Bound states of a waveguide junction with three leads

· · ↑ · A · · · ·
· · B C D · · · ·
· · E · F · · · ·
↑ · G H I J · · ↑
K L M · N O P Q R
· S · · · T U · ·
· · · · · V · · ·

The lettered columns are 2, 2, 1, 2, 1, 2, 2, 1 and 2 wide, and the rows, from the top, 2, 1, 2, 2, 2, 2 and 1 high. Each arrow continues its row or column to infinity. With hard walls, bound the eigenvalues λₙ of −∇² below the continuum.

Bounds are rounded outwards (lower ones down, upper ones up). Gaps and binding energies come from the printed numbers.

The leads are 1 and 2 wide, so the continuum's edge is π²/4 = 2.467401. Cutting off the leads and separating these pieces, with Neumann conditions on all sides that aren't entirely wall, can only lower any level that lies below the edge:

piece | size | hard on | levels/π²
ADF | 1×5 | right, top | too high: (1/2)² + (1/10)² = 13/50
BEG | 1×5 | left | too high: (1/2)² + 0 = 1/4
C | 2×1 | bottom, top | too high: 0 + 1 = 1
H | 2×2 | bottom, top | too high: 0 + (1/2)² = 1/4
IJ | 3×2 | right | (1/6)² + 0 = 1/36; too high: (1/2)² + 0 = 1/4
KLM | 5×2 | left, right | (1/5)² + 0 = 1/25; (2/5)² + 0 = 4/25; too high: (1/5)² + (1/2)² = 29/100
NO | 3×2 | left | (1/6)² + 0 = 1/36; too high: (1/2)² + 0 = 1/4
PU | 2×4 | bottom, top | 0 + (1/4)² = 1/16; too high: 0 + (1/2)² = 1/4
Q | 1×2 | bottom, top | too high: 0 + (1/2)² = 1/4
R | 2×2 | right, bottom | (1/4)² + (1/4)² = 1/8; too high: (1/4)² + (3/4)² = 5/8
S | 2×2 | left, right, bottom | too high: (1/2)² + (1/4)² = 5/16
TV | 2×3 | left, bottom | (1/4)² + (1/6)² = 13/144; too high: (1/4)² + (1/2)² = 5/16

With seven values below 1/4, at most seven levels lie there. Hard walls around OPTU (4×4, with 1/8) prove at least one.

Cut each lead off. A hard wall at the cut raises the levels. A Robin wall with the coefficient κ = √(t − ε), where t is that lead's threshold, can only lower any level that lies below the energy ε. With ε at the edge, finite elements (Lehmann–Goerisch from below, Ritz from above) bracket the count:

lead kept, in widths | Robin levels ≥ | hard levels ≤ | count | time
0 | 0.9554, 1.572, 1.818, 2.036, 2.520 | 0.9561, 1.575, 2.087, 2.374, 2.535 | 4 | 0.7 s
1/2 | 0.9557, 1.573, 1.939, 2.181, 2.519 | 0.9559, 1.575, 1.994, 2.295, 2.535 | 4 | 0.7 s
3/2 | 0.9557, 1.573, 1.963, 2.224, 2.506 | 0.9559, 1.574, 1.968, 2.242, 2.534 | 4 | 0.7 s

Putting ε at each level gives the lower bounds below, and trial tails that decay at the rate κ give the upper ones. Binding is the edge minus the upper bound.

n | widest lead's κ | lower | upper | binding/edge | gap/binding
1 | 1.229 | 0.955805 | 0.955814 | 61.3% | 0.00060%
2 | 0.9451 | 1.57391 | 1.57395 | 36.2% | 0.0045%
3 | 0.7083 | 1.96547 | 1.96558 | 20.3% | 0.022%
4 | 0.4844 | 2.23258 | 2.23267 | 9.51% | 0.038%

So exactly four levels lie below the edge. The maps give the trial probabilities in percent (uncertified), with the sign of ψ, or ± where both signs matter.

n = 1, with under 1% in the leads:
 ·  ·  ·  · <1  ·  ·  ·  ·
 ·  · <1 <1 <1  ·  ·  ·  ·
 ·  · <1  · <1  ·  ·  ·  ·
 ·  · <1 <1  2  6  ·  ·  ·
<1 <1 <1  ·  2 37 19  1 <1
 · <1  ·  ·  · 19 14  ·  ·
 ·  ·  ·  ·  · <1  ·  ·  ·

n = 2, with under 1% in the leads:
  ·   ·   ·   ·  <1   ·   ·   ·   ·
  ·   ·  <1  <1  <1   ·   ·   ·   ·
  ·   ·  <1   ·  <1   ·   ·   ·   ·
  ·   ·  <1  +3 +16 +28   ·   ·   ·
 <1  <1  <1   ·  +6 +18  −8  −1  <1
  ·  <1   ·   ·   ·  −8 −12   ·   ·
  ·   ·   ·   ·   ·  <1   ·   ·   ·

n = 3, with 5% in the leads:
  ·   ·   ·   ·  <1   ·   ·   ·   ·
  ·   ·  <1  <1  <1   ·   ·   ·   ·
  ·   ·  <1   ·  <1   ·   ·   ·   ·
  ·   ·  <1  <1  <1  <1   ·   ·   ·
+25 +56  +3   ·  <1  <1  <1  <1  <1
  · +11   ·   ·   ·  <1  <1   ·   ·
  ·   ·   ·   ·   ·  <1   ·   ·   ·

n = 4, with 16% in the leads:
  ·   ·   ·   ·  <1   ·   ·   ·   ·
  ·   ·  <1  <1  <1   ·   ·   ·   ·
  ·   ·  <1   ·  <1   ·   ·   ·   ·
  ·   ·  <1  <1  +1  +1   ·   ·   ·
 <1  <1  <1   ·  <1  −2 +18 +16 +32
  ·  <1   ·   ·   · −11  ±2   ·   ·
  ·   ·   ·   ·   ·  −1   ·   ·   ·